Handy–Bessis bounds for a superconducting island with Josephson energy −30 cos φ + 0.2 cos 2φ − 3 sin 2φ

A superconducting island has H = 4n² + V in units of its charging energy e²/2C, with V = −30 cos φ + 0.2 cos 2φ − 3 sin 2φ. The phase φ has period 2π, and n = −i d/dφ counts Cooper pairs, with no cut-off. V has a local minimum of −30.4 at φ ≈ 0.192; a local maximum of 30.8 at φ ≈ 2.96. Bound the lowest level, E₀.

Bounds, including derived ones, are rounded outwards (lower ones down, upper ones up). Widths come from the printed numbers.

The lowest state has no node, so cₜ = ∫ψ cos tφ dφ and sₜ = ∫ψ sin tφ dφ are the moments of a positive measure. For a test function h, (H − E)h = R with
  R = −4h″ + (−30 cos φ + 0.2 cos 2φ − 3 sin 2φ − E)h.
At E = E₀, ∫Rψ dφ = 0. Taking h = cos tφ and sin tφ gives
  0.1cₜ₊₂ − 15cₜ₊₁ + [4t² − E]cₜ − 15cₜ₋₁ + 0.1cₜ₋₂ − 1.5sₜ₊₂ + 1.5sₜ₋₂ = 0
  1.5cₜ₊₂ − 1.5cₜ₋₂ + 0.1sₜ₊₂ − 15sₜ₊₁ + [4t² − E]sₜ − 15sₜ₋₁ + 0.1sₜ₋₂ = 0
With c₀ = 1, in terms of E, c₁, s₁ and c₂,
  s₂ = (−5E − 150c₁ + c₂)/15
  s₃ = (−1125 − 25E − 435c₁ − 75Ec₁ − 132s₁ + 5Es₁ − 1120c₂)/113
  c₃ = (75 − 375E − 11158c₁ + 5Ec₁ − 285s₁ + 75Es₁ + 150c₂)/113
  s₄ = (−501165 + 1269040E − 565E² + 37450200c₁ − 50700Ec₁ + 957600s₁ − 252000Es₁ − 353258c₂ − 25312Ec₂)/38307
  c₄ = (−1247344 − 11050E − 2825E² + 38250c₁ − 168750Ec₁ − 42750s₁ + 11250Es₁ − 1266830c₂ + 1130Ec₂)/12769

Their Toeplitz matrix must be positive. Where that fails, some h has R > 0, which the integral above forbids at E₀. At E = −25,
  h = 2.1 + cos 2φ + 0.4 sin 2φ
  h″ = −4 cos 2φ − 1.6 sin 2φ
  R = 52 − 78 cos φ − 6 sin φ + 41.42 cos 2φ + 10.1 sin 2φ − 15 cos 3φ − 6 sin 3φ + 0.7 cos 4φ − 1.46 sin 4φ
R is positive, with minimum 0.12 at φ ≈ 0.193. As h > 0 too, the local energy E + R/h exceeds E, and E₀ > −25 (Barta).
At E = −22.8,
  h = 44 + 55 cos φ + 5.7 sin φ + 27 cos 2φ + 9.5 sin 2φ + 6 cos 3φ + 2 sin 3φ + cos 4φ + 2 sin 4φ
  h″ = −55 cos φ − 5.7 sin φ − 108 cos 2φ − 38 sin 2φ − 54 cos 3φ − 18 sin 3φ − 16 cos 4φ − 32 sin 4φ
  R = 166.65 − 256.45 cos φ − 63.61 sin φ + 138.5 cos 2φ + 122.8 sin 2φ − 53.15 cos 3φ − 136.83 sin 3φ + 13.75 cos 4φ + 104.05 sin 4φ − 11.4 cos 5φ − 38.8 sin 5φ + 3.1 cos 6φ − 1.3 sin 6φ
R is positive, with minimum 0.40 at φ ≈ 0.0783. Also h > 0, so E₀ > −22.8.
At E = −16,
  h = −2 cos φ − cos 2φ − 0.3 sin 2φ
  h″ = 2 cos φ + 4 cos 2φ + 1.2 sin 2φ
  R = 30.35 − 25.2 cos φ + 7.5 sin φ − 2 cos 2φ − 9.6 sin 2φ + 14.8 cos 3φ + 7.5 sin 3φ − 0.55 cos 4φ + 1.47 sin 4φ
R is positive, with minimum 0.78 at φ ≈ 0.983. Here h changes sign at φ ≈ −1.13 and 1.25. Kept only where h < 0, so that hR < 0, the test function is a trial state of energy below E, so E₀ < −16.
At E = −22.46,
  h = −35.5 − 65 cos φ − 5.6 sin φ − 24 cos 2φ − 9 sin 2φ − 7 cos 3φ − 2 sin 3φ − cos 4φ − 2 sin 4φ
  h″ = 65 cos φ + 5.6 sin φ + 96 cos 2φ + 36 sin 2φ + 63 cos 3φ + 18 sin 3φ + 16 cos 4φ + 32 sin 4φ
  R = 188.77 − 290.7 cos φ + 74.184 sin φ + 152.76 cos 2φ − 127.34 sin 2φ − 49.12 cos 3φ + 145.02 sin 3φ + 2.64 cos 4φ − 107.82 sin 4φ + 11.3 cos 5φ + 40.3 sin 5φ − 3.1 cos 6φ + 1.3 sin 6φ
R is positive, with minimum 1.2 at φ ≈ 0.651. Here h changes sign at φ ≈ ±1.97, so E₀ < −22.46.
The table has the best bounds found as more moments are used, each with an exactly checked h. Diagonalization guides the search for E. The interval's width is relative to the first excitation energy, E₁ − E₀ ≈ 14.6.

moments up to | matrix size | E₀ | width | seconds
harmonic 2 | 3 | [−30.5, 30.8] | 4.2 | 0.03
harmonic 4 | 5 | [−24.5, −17.8] | 0.46 | 0.04
harmonic 6 | 7 | [−22.75, −22.51] | 0.016 | 0.06
harmonic 8 | 9 | [−22.6395, −22.6349] | 3.2×10⁻⁴ | 0.08
harmonic 10 | 11 | [−22.637169, −22.637123] | 3.2×10⁻⁶ | 0.1
harmonic 12 | 13 | [−22.6371452, −22.6371448] | 2.7×10⁻⁸ | 0.1

E₀ is concave in the coefficient of sin 2φ in V, with slope ⟨sin 2φ⟩. The same method gives E₀ ≥ −22.740667 at −3.6 and E₀ ≥ −22.551689 at −2.4. The chords to E₀ ≤ −22.6371448 at −3 put ⟨sin 2φ⟩ in [0.142, 0.173], and diagonalization gives 0.158.

Let E* be the lowest level for V = −30 cos φ + 0.1 cos 2φ − 3 sin 2φ. With test functions h,
  R = −4h″ + (−30 cos φ + 0.1 cos 2φ − 3 sin 2φ − E)h
  0.05cₜ₊₂ − 15cₜ₊₁ + [4t² − E]cₜ − 15cₜ₋₁ + 0.05cₜ₋₂ − 1.5sₜ₊₂ + 1.5sₜ₋₂ = 0
  1.5cₜ₊₂ − 1.5cₜ₋₂ + 0.05sₜ₊₂ − 15sₜ₊₁ + [4t² − E]sₜ − 15sₜ₋₁ + 0.05sₜ₋₂ = 0
  s₂ = (−10E − 300c₁ + c₂)/30
  s₃ = (−9000 − 100E − 540c₁ − 600Ec₁ − 979s₁ + 20Es₁ − 8990c₂)/901
  c₃ = (300 − 3000E − 89181c₁ + 20Ec₁ − 2340s₁ + 600Es₁ + 600c₂)/901
At E = −25,
  h = 2 − 0.2 sin φ + cos 2φ + 0.4 sin 2φ
  h″ = 0.2 sin φ − 4 cos 2φ − 1.6 sin 2φ
  R = 49.45 − 74.7 cos φ − 11.79 sin φ + 41.2 cos 2φ + 13.4 sin 2φ − 15.3 cos 3φ − 6.01 sin 3φ + 0.65 cos 4φ − 1.48 sin 4φ
R is positive, with minimum 0.43 at φ ≈ 0.184. Also h > 0, so E* > −25.
At E = −16,
  h = −2 cos φ − cos 2φ − 0.3 sin 2φ
  h″ = 2 cos φ + 4 cos 2φ + 1.2 sin 2φ
  R = 30.4 − 25.1 cos φ + 7.5 sin φ − 2 cos 2φ − 9.6 sin 2φ + 14.9 cos 3φ + 7.5 sin 3φ − 0.5 cos 4φ + 1.485 sin 4φ
R is positive, with minimum 0.74 at φ ≈ 0.984. Here h changes sign at φ ≈ −1.13 and 1.25, so E* < −16.
Moments up to harmonic 12 put E* in [−22.6933443, −22.6933439], and E* − E₀ in [−0.0561995, −0.0561987].